Frustrating spins 5/2 on a 6-site fragment of the triangular lattice

All 6 sites have spin s = 5/2. H = Σ J Sᵢ·Sⱼ over 7 bonds:
J = 2 on 1–4
J = 1 on 1–2, 1–3, 4–5, 5–6
J = x on 2–4, 3–4
As x rises from 0, bound the first point x* at which the ground state's total spin changes.

Bounds are rounded outwards (lower ones down, upper ones up), and the intercepts and slopes of the states' lines are rounded up. Percentages come from the printed bounds.

Write H = A + xB. For x ≤ 0, Lieb–Mattis applies to the sublattices {1,5} and {2,3,4,6}, of spins 2×5/2 = 5 and 4×5/2 = 10, so S = 5. Let E be the lowest energy with S = 5, and F that of the other 15 sectors. Certified diagonalization (0.7 s) gives, at x = 0:
S | multiplets | energy ≥ | slope ⟨B⟩ ≤
1 | 315 | −35.190 | 6.858
2 | 475 | −37.539 | 9.132
3 | 575 | −39.645 | 10.177
4 | 609 | −41.349 | 11.113
5 | 581 | −42.855 | 11.984
6 | 505 | −39.742 | 11.577
7 | 405 | −35.821 | 11.274
8 | 300 | −31.033 | 11.044
The 8 sectors left out have energy ≥ −32.889.

Split B into solvable pieces, with S(…) summing spins:
  S₄·S(2,3) ≥ −(5/2)×(5 + 1) = −15
So B ≥ −15. By Weyl, F ≥ −41.349 − 15x while E's state at x = 0 gives E ≤ −42.854 + 11.984x, so x* ≥ 1.505/26.984 ≥ 0.0557.

E and F are concave, so they lie above their chords and below their states' lines ⟨A⟩ + x⟨B⟩. The spin holds while one of E's lines is under F's chords, and has changed once one of F's lines is under E's chords. A coarse scan first finds the spin changed at x = 1, so start there.
x = 1: E ≥ −34.837 with line −31.578 − 3.258x, and F ≥ −37.437 (S = 2) with line −30.086 − 7.35x.
  −42.854 + 11.984x minus F's chord is −1.505 at 0 and 6.567 at 1, so x* ≥ 1×1.505/8.072 ≥ 0.18.
  −30.086 − 7.35x minus E's chord is 12.769 at 0 and −2.599 at 1, so x* ≤ 1×12.769/15.368 ≤ 0.84.
x = 0.5: E ≥ −37.124 with line −42.319 + 10.393x, and F ≥ −36.811 (S = 4) with line −39.668 + 5.716x.
  [0, 0.5] is safe: at worst, at 0.5, −37.122 < −36.811.
  −42.319 + 10.393x minus F's chord is −0.3115 at 0.5 and 5.511 at 1, so x* ≥ 0.5 + 0.5×0.3115/5.8225 ≥ 0.52.
  −30.086 − 7.35x minus E's chord is 3.363 at 0.5 and −2.599 at 1, so x* ≤ 0.5 + 0.5×3.363/5.962 ≤ 0.79.
x = 0.7: E ≥ −35.323 with line −40.162 + 6.914x, and F ≥ −36.125 (S = 3) with line −35.214 − 1.3x.
  −42.319 + 10.393x minus F's chord is −0.3115 at 0.5 and 1.0811 at 0.7, so x* ≥ 0.5 + 0.2×0.3115/1.3926 ≥ 0.544.
  −39.668 + 5.716x minus E's chord is 0.314 at 0.5 and −0.3438 at 0.7, so x* ≤ 0.5 + 0.2×0.314/0.6578 ≤ 0.596.
x = 0.57: E ≥ −36.421 with line −41.908 + 9.628x, and F ≥ −36.456 (S = 4) with line −38.983 + 4.436x.
  −41.908 + 9.628x minus F's chord is −0.283 at 0.5 and 0.03596 at 0.57, so x* ≥ 0.5 + 0.07×0.283/0.31896 ≥ 0.5621.
  −38.983 + 4.436x minus E's chord is 0.359 at 0.5 and −0.03348 at 0.57, so x* ≤ 0.5 + 0.07×0.359/0.39248 ≤ 0.5641.
x = 0.563: E ≥ −36.4886 with line −41.961 + 9.7204x, and F ≥ −36.4867 (S = 4) with line −39.0569 + 4.5655x.
  [0.5, 0.563] is safe: at worst, at 0.563, −36.488 < −36.487.
  −41.961 + 9.7204x minus F's chord is −0.0017148 at 0.563 and 0.035628 at 0.57, so x* ≥ 0.563 + 0.007×0.0017148/0.0373428 ≥ 0.5633.
  −39.0569 + 4.5655x minus E's chord is 0.0020765 at 0.563 and −0.033565 at 0.57, so x* ≤ 0.563 + 0.007×0.0020765/0.0356415 ≤ 0.5635.

So 0.5633 ≤ x* ≤ 0.5635. The width is 0.036% of the lower end, and Weyl's bound reached 9.9% of that end. Classical spins start to cant near 0.500. Further diagonalization finds a ground state with S = 4 at x = 0.565; S = 2 at x = 1, 1.5, 2 and 3; S = 1 at x = 5; S = 0 at x = 10.